Quantum Max Cut on a bipartite graph with 6 vertices and 6 edges, with weights

On 6 qubits, hᵢⱼ = (1 − SWAPᵢⱼ)/2 projects on a singlet. Bound the top eigenvalue λ of Σ w hᵢⱼ over the 6 edges:
w = 3 on 5–6
w = 2 on 2–3, 2–4, 4–5
w = 1 on 1–2, 2–6

Bounds are rounded outwards (lower ones down, upper ones up). Percentages come from the printed bounds, and the share of λ that the matching achieves is rounded down.

Any state's score bounds λ from below. A maximum cut, {1,3,4,6} | {2,5}, takes every edge, and scores 11/2 as a product state. Singlets on the matching 2–3, 5–6 leave 1/4 on the other edges, and score 5 + 6/4 = 6.5.

From above, a star of d edges has Σh ≤ (d+1)/2, so the positive parts of 2⟨h⟩ − 1 form a fractional matching. Its dual, yᵢ + yⱼ ≥ w with y = 3 on {5} and 2 on {2} (0 elsewhere), gives λ ≤ (11 + 5)/2 = 8.

Squares of Hermitian operators are nonnegative, and expand by h² = h and {hᵢⱼ, hᵢₖ} = (hᵢⱼ + hᵢₖ − hⱼₖ)/2.
  (4 − (h₁₂ + h₂₆) − 2(h₂₃ + h₂₄))² = 16 − 4.5(h₁₂ + h₂₆) − 8(h₂₃ + h₂₄) − (h₁₃ + h₁₄ + h₃₆ + h₄₆) − 0.5h₁₆ − 2h₃₄, weight 26
  (9 − 2(h₁₂ + h₂₆) − 5(h₂₃ + h₂₄))² = 81 − 20(h₁₂ + h₂₆) − 42.5(h₂₃ + h₂₄) − 5(h₁₃ + h₁₄ + h₃₆ + h₄₆) − 2h₁₆ − 12.5h₃₄, weight 10
  (9 − 4h₄₅ − 7h₅₆)² = 81 − 42h₄₅ − 63h₅₆ − 14h₄₆, weight 15
The weighted sum is ≥ 0, with constant 26×16 + 10×81 + 15×81 = 2441. Dropping non-edges, each coefficient of −h should reach 317w:
  1–2: 26×4.5 + 10×20 = 317
  2–3: 26×8 + 10×42.5 = 633, short by 1
  2–4: 26×8 + 10×42.5 = 633, short by 1
  2–6: 26×4.5 + 10×20 = 317
  4–5: 15×42 = 630, short by 4
  5–6: 15×63 = 945, short by 6
Since h ≤ 1, λ ≤ (2441 + 12)/317 < 7.7382.

Diagonalization certifies 7.57639 ≤ λ ≤ 7.57640. Measured from the lower end, the stars are 5.6% off and these squares 2.1%. At level k of a hierarchy, a semidefinite program finds the best sum of squares of degree-k polynomials in Paulis or swaps:
  Pauli level 1 (15 moments): λ ≤ 11.0001, 45% off
  swap level 1 (60 moments): λ ≤ 7.5805, 0.054% off
  Pauli level 2 (60 moments): λ ≤ 7.57688, 0.0065% off
  swap level 2 (75 moments, 0.2 s): λ ≤ 7.57640, <0.001% off

Uncertified ⟨h⟩ at swap level 1 (in brackets, the top eigenstate): 0.50 (0.50) on 1–2, 0.72 (0.72) on 2–3, 0.68 (0.69) on 2–4, 0.47 (0.47) on 2–6, 0.58 (0.57) on 4–5, 0.88 (0.89) on 5–6.

Total spin 3 scores 0. For each lower total spin S, the top eigenvalue, and its bound from swap level 1 with ⟨hS²⟩ = S(S+1)⟨h⟩ imposed:
  S = 2, irrep [5,1], dimension 6 − 1 = 5: 4.515; bound 4.515
  S = 1, irrep [4,2], dimension 15 − 6 = 9: 7.576; bound 7.578
  S = 0, irrep [3,3], dimension 20 − 15 = 5: 7.165; bound 7.165
Only S = 1 has a bound reaching λ.

By the printed squares alone, the matching achieves 6.5/7.7382 ≥ 83.9% of λ.